NH⁷⁺ at a bond length of 0.4: a lower bound from the local energy, built term by term

An electron moves around two fixed nuclei on the z axis: A, of charge 7, at z = −0.2, and B, of charge 1, at z = 0.2. Its distances are a from A and b from B. E is the ground-state energy. In atomic units, without the constant Coulomb energy between A and B,
  H = −∇²/2 + V, with V = −7/a − 1/b.
A large variational calculation gives E ≈ −26.9984 (computed), and the continuum starts at 0. The task is to prove a lower bound without a basis set.

The configurations are |a − b| ≤ 0.4 ≤ a + b. Let c = (a² + b² − 0.16)/(2ab), the cosine of the angle between the directions to A and B. The lowest state is unique and has no nodes, so it is a function of a and b. With Δ = ∇²,
  |∇a|² = 1, |∇b|² = 1, ∇a·∇b = c, Δa = 2/a, Δb = 2/b.

The local energy of φ = exp(−S) is
  W = Hφ/φ = V + ΔS/2 − |∇S|²/2.
For any state ψ of this form, integration by parts gives ⟨ψ|H − W|ψ⟩ = ∫|∇ψ − ψ∇φ/φ|²/2 ≥ 0, so E ≥ inf W (Barta's inequality). Here S must be finite inside the region. It may have cusps, but no kink across a surface, which would add a delta function to W. W is concave in the coefficients of S, so optimizing them is a convex problem with one constraint for each configuration, and only a few constraints are active. Adding a multiple of f to S changes W at the rate Δf/2 − ∇S·∇f. It can raise the best bound by at most its coefficient times the sum of these rates, weighted by the active constraints' Lagrange multipliers. Limits are for ε → 0⁺. Where W diverges, the constraint is that its leading coefficient is not negative, and the rates are those of that coefficient. The rates use the printed coefficients. Multipliers and optimized values are only computed. The multipliers add up to 1, apart from those where W diverges, and negligible ones are left out. “Proved” means that W ≥ the bound, with its denominators cleared, was verified rigorously for all configurations by Bernstein subdivision. Proved bounds are rounded down, and the gaps and their percentages come from the bounds and E as printed.

Start with S = αa + βb, for which
  W = (α − 7)/a + (β − 1)/b − α²/2 − β²/2 − αβc.
With β = 1 and α = 7, E ≥ −32 is proved, which leaves a gap of 5.0 to the computed E.
At the optimum, the active constraints are:
  (1) a = 0.2, b = 0.6 (on the axis, on the side of A): W = −α²/2 − αβ − β²/2 + 5α + 5β/3 − 110/3, multiplier 1
  (2) a = 0.4 + ε, b = ε (at B): εW → β − 1, multiplier 6.3
  (3) a = ε, b = 0.4 + ε (at A): εW → α − 7, multiplier 3
Constraint (1) lies on a = b − 0.4, where
  W = (β − 1)/b − (α + β)²/2 + 5(α − 7)/(5b − 2).

Each new term comes from a scan of simple ones, with constants sized from the variational wave function. Every candidate in turn is added, with all the coefficients roughly optimized, and one is picked by how much of the gap it closes, with a penalty for a long Δf. The other candidates shown are sampled afterwards, favouring those that gain, but leaving out any that beat it or nearly tie. Pairs of the candidates shown are tried too, though some may be skipped. A pair is kept only if it looks clearly better than those tried that include the term picked and have no tiny coefficient. The search also tries dropping a term that it added earlier, or changing any constant in it. These tries are reported only when they are adopted.

Round 1. About 55 candidates are tried for a term γf, including these:
  f = (a − b)², Δf = 12 − 4a/b − 4b/a − 4c.
  f = ln(0.1 + a), Δf = 2/(a(0.1 + a)) − 1/(0.1 + a)².
  f = ln(0.2 + (a − b)²), Δf = 4(a − b)/(a(0.2 + (a − b)²)) − 4(a − b)/(b(0.2 + (a − b)²)) + 4(1 − c)/(0.2 + (a − b)²) + 8(a − b)²(c − 1)/(0.2 + (a − b)²)².
  f = b²/(0.2 + b), Δf = 6/(0.2 + b) − 6b/(0.2 + b)² + 2b²/(0.2 + b)³.
  f = a², Δf = 6. It makes ε²W → −2γ² at a = 1/ε + 0.4, b = 1/ε, so γ = 0.
  f = ln(0.6 − a + b), Δf = −2/(a(0.6 − a + b)) + 2/(b(0.6 − a + b)) + 2(c − 1)/(0.6 − a + b)².
One more from the sample is left out, because its weighted sum of rates is unreliable.
With all the coefficients optimized again:
  f | rates at (1), (2), (3) | weighted sum | best γ | bound
  (a − b)² | −2.7, −0.8, −0.8 | −10 | −0.54 | −27.6
  ln(0.1 + a) | −16, 0, 10 | 14 | no gain (meaning under about 1% of what is left to gain)
  ln(0.2 + (a − b)²) | −7.4, −2.2, −2.2 | −28 | −0.19 | −27.5
  b²/(0.2 + b) | −5.9, 0, 0 | −5.9 | no gain
  ln(0.6 − a + b) | −3.3, 5, −1 | 25 | 0.33 | −27.1
Keep ln(0.6 − a + b), so that S = αa + βb + γ ln(0.6 − a + b).
With γ = 0.33, β = −0.19 and α = 7.36, E ≥ −27.154 is proved, which leaves a gap of 0.16.
At the optimum, the active constraints are:
  (1) a = 0.132, b = 0.432 (on the side of A): multiplier 0.88
  (2) a = 0.38, b = 0.18 (on the side of B): multiplier 0.12

Round 2. About 55 candidates are tried for a term δf, including these:
  f = ln(0.2 + a), Δf = 2/(a(0.2 + a)) − 1/(0.2 + a)².
  f = ab/(0.1 + ab), Δf = −2(4 − 75a² − 40ab − 75b² + 250a³b + 250ab³)/(5ab(1 + 10ab)³).
  f = ln(a² + b²), Δf = 12/(a² + b²) − 4a²/(a² + b²)² − 4b²/(a² + b²)² − 8abc/(a² + b²)².
  f = ln(0.5 + a), Δf = 2/(a(0.5 + a)) − 1/(0.5 + a)².
  f = ab, Δf = 2a/b + 2b/a + 2c. It makes ε²W → −2δ² at a = 1/ε + 0.4, b = 1/ε, so δ = 0.
  f = ln(1 + b), Δf = 2/(b(1 + b)) − 1/(1 + b)².
  f = ln(0.2 + a + b), Δf = 2/(a(0.2 + a + b)) + 2/(b(0.2 + a + b)) − 2(1 + c)/(0.2 + a + b)².
With all the coefficients optimized again:
  f | rates at (1), (2) | weighted sum | best δ | bound
  ln(0.2 + a) | −3.0, −8.4 | −3.6 | −0.013 | −27.112
  ab/(0.1 + ab) | −4.2, −0.63 | −3.8 | −0.010 | −27.119
  ln(a² + b²) | −3.8, −9.8 | −4.5 | −0.0080 | −27.115
  ln(0.5 + a) | −0.44, −5.2 | −1.0 | −0.055 | −27.107
  ln(1 + b) | −0.64, 3.1 | −0.19 | −0.28 | −27.111
  ln(0.2 + a + b) | −2.4, −1.8 | −2.3 | −0.054 | −27.026
Keep ln(0.2 + a + b), so that S = αa + βb + γ ln(0.6 − a + b) + δ ln(0.2 + a + b).
With δ = −0.055, γ = 0.322, β = −0.1058 and α = 7.416, E ≥ −27.027 is proved, which leaves a gap of 0.029.
At the optimum, the active constraints are:
  (1) a = 0.185, b = 0.486 (on the side of A): multiplier 0.67
  (2) a = 0.432, b = 0.238 (on the side of B): multiplier 0.18
  (3) a = 0.05, b = 0.35 (between A and B, on the side of A): multiplier 0.15
Constraint (3) lies on a = 0.2 + 0.5ℓ, b = 0.2 − 0.5ℓ for some ℓ, where
  W = 10(3α + 5δ − 21)/(3(2 + 5ℓ)) − 50γ/((2 + 5ℓ)(3 − 5ℓ)) + 10(3β + 5δ − 3)/(3(2 − 5ℓ)) + 50γ/((2 − 5ℓ)(3 − 5ℓ)) − 50γ/(3 − 5ℓ)² − (α − β − 10γ/(3 − 5ℓ))²/2.

Round 3. About 50 candidates are tried for a term ηf, including these:
  f = b²/(1 + b), Δf = 6/(1 + b) − 6b/(1 + b)² + 2b²/(1 + b)³.
  f = a²/(0.05 + a²), Δf = −40(20a² − 3)/(1 + 20a²)³.
  f = ln(a² + b²).
  f = ab/(0.5 + a + b), Δf = 2a/(b(0.5 + a + b)) + 2b/(a(0.5 + a + b)) + 2c/(0.5 + a + b) − 2a(2 + c)/(0.5 + a + b)² − 2b(2 + c)/(0.5 + a + b)² + 4ab(1 + c)/(0.5 + a + b)³.
  f = ln(0.1 + b²), Δf = 6/(0.1 + b²) − 4b²/(0.1 + b²)².
  f = ln(0.1 + (a − b)²), Δf = 4(a − b)/(a(0.1 + (a − b)²)) − 4(a − b)/(b(0.1 + (a − b)²)) + 4(1 − c)/(0.1 + (a − b)²) + 8(a − b)²(c − 1)/(0.1 + (a − b)²)².
With all the coefficients optimized again:
  f | rates at (1), (2), (3) | weighted sum | best η | bound
  b²/(1 + b) | −1.02, 0.847, 4.77 | 0.18 | no gain
  a²/(0.05 + a²) | −8.9, −5.4, 39 | −1.1 | −0.00048 | −27.0256
  ln(a² + b²) | −14, −17, 69 | −2.1 | −0.00076 | −27.0252
  ab/(0.5 + a + b) | −0.91, −0.47, 4.1 | −0.079 | −0.027 | −27.0247
  ln(0.1 + b²) | −8.22, 4.57, 29.9 | −0.20 | −0.0070 | −27.0254
  ln(0.1 + (a − b)²) | −2.1, −11, −10 | −4.9 | −0.0026 | −27.0138
Keep ln(0.1 + (a − b)²), so that S = αa + βb + γ ln(0.6 − a + b) + δ ln(0.2 + a + b) + η ln(0.1 + (a − b)²).
With η = −0.0026, δ = −0.055, γ = 0.307, β = −0.0831 and α = 7.3911, E ≥ −27.0143 is proved, which leaves a gap of 0.016.
At the optimum, the active constraints are:
  (1) a = 0.279, b = 0.391 (on the side of A): multiplier 0.5264
  (2) a = 0.165, b = 0.506 (on the side of A): multiplier 0.3
  (3) a = 0.03, b = 0.37 (between A and B, on the side of A): multiplier 0.09
  (4) a = 0.443, b = 0.228 (on the side of B): multiplier 0.08
  (5) a = 0.15, b = 0.25 (between A and B, on the side of A): multiplier 0.003
  (6) a = 0.3, b = 0.1 (between A and B, on the side of B): multiplier 0.0006

Round 4. About 50 candidates are tried for a term ζf, including these:
  f = b²/(1 + b).
  f = 1/(a + b), Δf = −8/(25ab(a + b)³).
  f = ab/(a + b), Δf = −2(4ab − 25a⁴ − 25a³b − 25ab³ − 25b⁴)/(25ab(a + b)³).
  f = ab/(2 + a + b), Δf = 2a/(b(2 + a + b)) + 2b/(a(2 + a + b)) + 2c/(2 + a + b) − 2a(2 + c)/(2 + a + b)² − 2b(2 + c)/(2 + a + b)² + 4ab(1 + c)/(2 + a + b)³.
  f = (a − b)².
One more from the sample is left out, because its weighted sum of rates is unreliable.
With all the coefficients optimized again:
  f | rates at (1), (2), (3), (4), (5), (6) | weighted sum | best ζ | bound
  b²/(1 + b) | 0.39, −1.6, 4.8, 0.84, 4.3, 3.5 | 0.24 | no gain
  1/(a + b) | 16.3, 21.4, −225, 17.7, −66.7, −83.3 | −4.1 | −0.0017 | −27.0071
  ab/(a + b) | −1.7, −1.3, 20, −0.67, −0.98, 6.3 | 0.46 | no gain
  ab/(2 + a + b) | −0.43, −0.23, 3.7, −0.15, 0.18, 1.4 | 0.027 | 0.048 | −27.0136
  (a − b)² | 2.1, −1.0, −7.5, −1.2, 6.1, −3.4 | 0.051 | no gain
Keep 1/(a + b), so that S = αa + βb + γ ln(0.6 − a + b) + δ ln(0.2 + a + b) + η ln(0.1 + (a − b)²) + ζ/(a + b).
With ζ = −0.0017, η = −0.0026, δ = −0.068, γ = 0.3062, β = −0.0704 and α = 7.40143, E ≥ −27.0074 is proved, which leaves a gap of 0.0090.

In all, S = 7.40143a − 0.0704b + 0.3062 ln(0.6 − a + b) − 0.068 ln(0.2 + a + b) − 0.0026 ln(0.1 + (a − b)²) − 0.0017/(a + b)
gives E ≥ −27.0074. The gap is 0.18% of the first one, and 0.033% of the binding energy. Optimized, all the terms give −27.0071, and leaving out one that was added earlier would give:
  without ln(0.6 − a + b): −27.72
  without ln(0.2 + a + b): −27.047
  without ln(0.1 + (a − b)²): −27.019